Saturation field of competing exchange on a six-coordinated hexagonal net, J = (1, 1, −1)

Spins 1/2 sit on an infinite six-coordinated hexagonal net. Its 3D cell has six sites (A1 to A6), and A3(0,0,−1) is A3 shifted by (0,0,−1) cells. Each cell's 18 bonds form three symmetry classes:
class 1, J₁ = 1: A1–A3, A1–A3(0,0,−1), A2–A4, A2–A4(0,0,−1), A5–A6, A5–A6(0,0,−1) (making chains)
class 2, J₂ = 1: A1–A2, A1–A6(0,0,−2), A2–A6, A3–A4(0,−1,0), A3–A5(−1,−1,−1), A4–A5(−1,0,1) (making chains)
class 3, J₃ = −1: A1–A4(0,−1,−2), A1–A5, A2–A3(0,0,1), A2–A5(−1,0,−1), A3–A6(−1,−1,0), A4–A6(0,0,−1) (making chains)
H = Σ J Sᵢ·Sⱼ − h Σ Sᶻᵢ counts each bond once, with ħ = 1. Bound h*, the least h at which the fully polarized state is a ground state.

Bounds are rounded outwards (lower ones down, upper ones up). Gaps come from the printed bounds.

Let p₁, p₂, p₃ average the singlet projector Π = 1/4 − S·S by class, and n average ν = 1/2 − Sᶻ. A cell's energy exceeds the polarized state's by −6p₁ − 6p₂ + 6p₃ + 6hn. Since 0 ≤ Πᵢⱼ ≤ νᵢ + νⱼ, and the antiferromagnetic couplings sum to 4 at A1, h* ≤ 4.

Give a magnon, or one flipped spin, the amplitudes u = 2, 5, 2, −5, 6, −6 on A1, A2, A3, A4, A5, A6, changing sign with each step along the second axis. A bond's Π is then (Δu)²/2, and by class Σ(Δu)² is 2 × 10² + 2 × 12² = 488, 2 × 3² + 2 × 8² + 2 × 11² = 388 and 2 × 1² + 2 × 3² + 2 × 4² = 52. So h* ≥ (488 + 388 − 52)/(2 × 130) = 206/65 > 3.169.

This optimized state lies below the polarized one for h under its entry, by interval arithmetic.
state | h* ≥
one magnon, with Bloch phases (120°, 120°, 0°) per cell | 3.232
A search for compact bound states of two, three or four magnons found none that beats one magnon.

Spread the coefficients of −6p₁ − 6p₂ + 6p₃ + 6hn over a cluster to make an operator W, perhaps with added terms whose weights cancel over equivalent places. If W ≥ 0, then summing its symmetry copies shows that no state lies below the polarized one, so h* ≤ h. Here is one of 12 clusters tried with tuned weights, the best trade-off of bound and simplicity in its size range:
I, a square with two of its 16 neighbours: A1, A2, A6, A5, A6(0,0,−1), A4
The table has the best h at which a search by Newton's method certified each, to 0.001, with the number of free weights in brackets.
cluster | sites | equal weights | tuned weights | added pair terms | added three-site terms | gap relative to 3.232 | seconds
I | 6 | 5.386 | 3.233 (9) | 3.233 (19) | 3.233 (23) | 0.031% | 0.5

At h = 3.24, number the sites of I from 1 to 6 and share out these weights evenly:
Π, class 1, total −6: −0.54 over 2–6; −4.93 over 3–4; −0.53 over 4–5
Π, class 2, total −6: −3.15 over 1–2; −2.85 over 2–3
Π, class 3, total 6: 5.46 over 1–4; 0.54 over 5–6
ν, total 19.44: 2.01 over 1; 5.01 over 2; 6.74 over 3; 4.74 over 4; 0.47 over 5; 0.47 over 6
With 1 to 6 flipped spins, W's lowest levels are 0.0045, 0.15, 0.59, 1.3, 7.4, 19. Interval Cholesky factorization proves W ≥ 0.0045 outside the polarized state, where it vanishes, so h* ≤ 3.24. The table's 3.233 comes from a separate certificate at that h, with the weights tuned to seven decimals.

The best upper bound is the table's entry for I with tuned weights, whose certificate isn't printed. So 3.232 ≤ h* ≤ 3.233. The two sides are only 0.001 apart.